The equation of state of the spinless t–V model on a chain with triangles and four sites per cell

Spinless fermions move on an infinite one-dimensional lattice with sites A, B, C and D in each cell. Each cell's bonds, with the far end's cell offset in brackets, are of five types:
  α: A–B, B–D
  β: A–C, C–D
  γ: A–D
  δ: B–C
  ζ: A–C(1), D–C(1)
Coordination numbers are 4 for A and D, 3 for B, and 5 for C.

  H = Σ_bonds [−t T_ij + V n_i n_j],

with T_ij = c†_i c_j + h.c. and n_i = c†_i c_i. Here t = 1 and V = 4. Let e(n) be the ground-state energy per site at n fermions per site. What do bounds on it prove about the chemical potential, the charge gap at n = 1/4 and phase separation?

Bounds are rounded outwards (lower ones down, upper ones up), and the lines' intercepts down; a tiny safety margin can shift even round values. Percentages come from the printed numbers.

Lower bounds come from Anderson's argument. In a symmetry-averaged state equivalent terms have equal means, so one cell of H − μ Σ n_i has the same mean as any cluster operator h with the same total coefficient for each type of term. That mean is at least the lowest level of h over all particle numbers. The equivalent sites are A ~ D. The coefficients are optimized on the sites A0 A1 B1 C1 D1 C2, and then on A0 B0 C0 D0 A1 B1 C1 D1 A2 B2 C2 D2 C3, there with T_ij and n_i n_j allowed on further pairs, in 9 s a point. Sites are named by position, so B1 is site B of cell 1. Upper bounds are from matrix-product states of bond dimension up to 56. The gap between the two is given relative to the energy that the upper bound gains over uncorrelated sites, filled at random.

At n = 1/4, with sites numbered from 1 as listed, the coefficients on six sites, at μ = 2.07, round to
  h = −2(T_23 + T_35)/2 − 2(T_24 + T_45)/2 − T_25 − T_34 − 0.79 T_14 − 1.21(T_26 + T_56)/2 + 8(n_2 n_3 + n_3 n_5)/2 + 8(n_2 n_4 + n_4 n_5)/2 + 4 n_2 n_5 + 4 n_3 n_4 + 2.32 n_1 n_4 + 5.68(n_2 n_6 + n_5 n_6)/2 − 0.01 n_1 − 4.13(n_2 + n_5)/2 − 2.07 n_3 − 1.29 n_4 − 0.78 n_6.
With 0, 1, 2, … fermions the lowest levels are about 0.00, −5.016, −5.020, −4.54, −0.09, 9.71, 23.72. The proved minimum gives e ≥ [−5.0199 + 2.07]/4 ≥ −0.7375. A separate certificate, not shown, has less rounded coefficients, and its own minimum over all particle numbers gives −0.7371.

The table's other lower bounds, including all those on 13 sites, come from separate certificates that are not shown. Unless stated otherwise, what follows uses the better lower bound in each row. Each certificate holds at every density, as a line of slope μ below e(n).
n | lower bound, 6 sites | lower bound, 13 sites | upper bound | uncorrelated sites | gap | the better bound's line
1/8 | −0.5126 | −0.4801 | −0.4705 | 0.1250 | 1.6% | −0.0811 − 3.192n
1/4 | −0.7371 | −0.7071 | −0.7066 | 0.5000 | 0.041% | −1.3814 + 2.697n
3/8 | −0.2445 | −0.1564 | −0.1511 | 1.1250 | 0.42% | −2.0674 + 5.096n
1/2 | 0.4970 | 0.5435 | 0.5448 | 2.0000 | 0.089% | −3.48 + 8.047n
5/8 | 1.6285 | 1.7027 | 1.7101 | 3.1250 | 0.52% | −4.1192 + 9.315n
3/4 | 2.8710 | 2.8753 | 2.8755 | 4.5000 | 0.012% | −6.8305 + 12.941n
7/8 | 5.3391 | 5.3630 | 5.3694 | 6.1250 | 0.85% | −12.7513 + 20.702n
Exactly, e(0) = 0 and e(1) = 8.

Since e is convex, its slopes on either side of n lie between those of any chords to a lower and a higher density. The best chords give:
  n = 1/8: μ ≥ (−0.4801 − 0)/0.125 ≥ −3.85 and μ ≤ (−0.7066 + 0.4801)/0.125 ≤ −1.81
  n = 1/4: μ ≥ (−0.7071 + 0.4705)/0.125 ≥ −1.90 and μ ≤ (−0.1511 + 0.7071)/0.125 ≤ 4.45
  n = 3/8: μ ≥ (−0.1564 + 0.7066)/0.125 ≥ 4.40 and μ ≤ (0.5448 + 0.1564)/0.125 ≤ 5.61
  n = 1/2: μ ≥ (0.5435 + 0.1511)/0.125 ≥ 5.55 and μ ≤ (2.8755 − 0.5435)/0.25 ≤ 9.33
  n = 5/8: μ ≥ (1.7027 − 0.5448)/0.125 ≥ 9.26 and μ ≤ (2.8755 − 1.7027)/0.125 ≤ 9.39
  n = 3/4: μ ≥ (2.8753 − 0.5448)/0.25 ≥ 9.32 and μ ≤ (5.3694 − 2.8753)/0.125 ≤ 19.96
  n = 7/8: μ ≥ (5.3630 − 2.8755)/0.125 ≥ 19.90 and μ ≤ (8 − 5.3630)/0.125 ≤ 21.10
The charge gap at n = 1/4, the jump of the slope, is at most 4.45 + 1.90 = 6.35. Chords cannot show that it is positive.

If two densities coexist, e is linear between them. That rules out these pairs, and any that enclose them:
  0 and 1/4: mixed with weights 1/2 and 1/2, they have energy at least −0.3536, but e(1/8) ≤ −0.4705;
  1/8 and 3/8: mixed with weights 1/2 and 1/2, they have energy at least −0.3183, but e(1/4) ≤ −0.7066;
  1/4 and 1/2: mixed with weights 1/2 and 1/2, they have energy at least −0.0818, but e(3/8) ≤ −0.1511;
  3/8 and 5/8: mixed with weights 1/2 and 1/2, they have energy at least 0.7731, but e(1/2) ≤ 0.5448;
  5/8 and 7/8: mixed with weights 1/2 and 1/2, they have energy at least 3.5328, but e(3/4) ≤ 2.8755;
  3/4 and 1: mixed with weights 1/2 and 1/2, they have energy at least 5.4376, but e(7/8) ≤ 5.3694.

At a given μ the density minimizes e − μn. A line a + sn and a trial value Φ of e − μn then require a + (s − μ)n ≤ Φ.
  At μ = 1.5 the state with n = 1/4 reaches −1.0816, so n ≥ (−1.0816 + 0.0811)/(−3.192 − 1.5) ≥ 0.21 and n ≤ (−1.0816 + 1.3814)/(2.697 − 1.5) ≤ 0.26.
  At μ = 6.5 the state with n = 1/2 reaches −2.7052, so n ≥ (−2.7052 + 2.0674)/(5.096 − 6.5) ≥ 0.45 and n ≤ (−2.7052 + 3.4800)/(8.047 − 6.5) ≤ 0.51.
  At μ = 11 the state with n = 3/4 reaches −5.3745, so n ≥ (−5.3745 + 4.1192)/(9.315 − 11) ≥ 0.74 and n ≤ (−5.3745 + 6.8305)/(12.941 − 11) ≤ 0.76.
  At μ = 16 the state with n = 3/4 reaches −9.1245, so n ≥ (−9.1245 + 6.8305)/(12.941 − 16) ≥ 0.74 and n ≤ (−9.1245 + 12.7513)/(20.702 − 16) ≤ 0.78.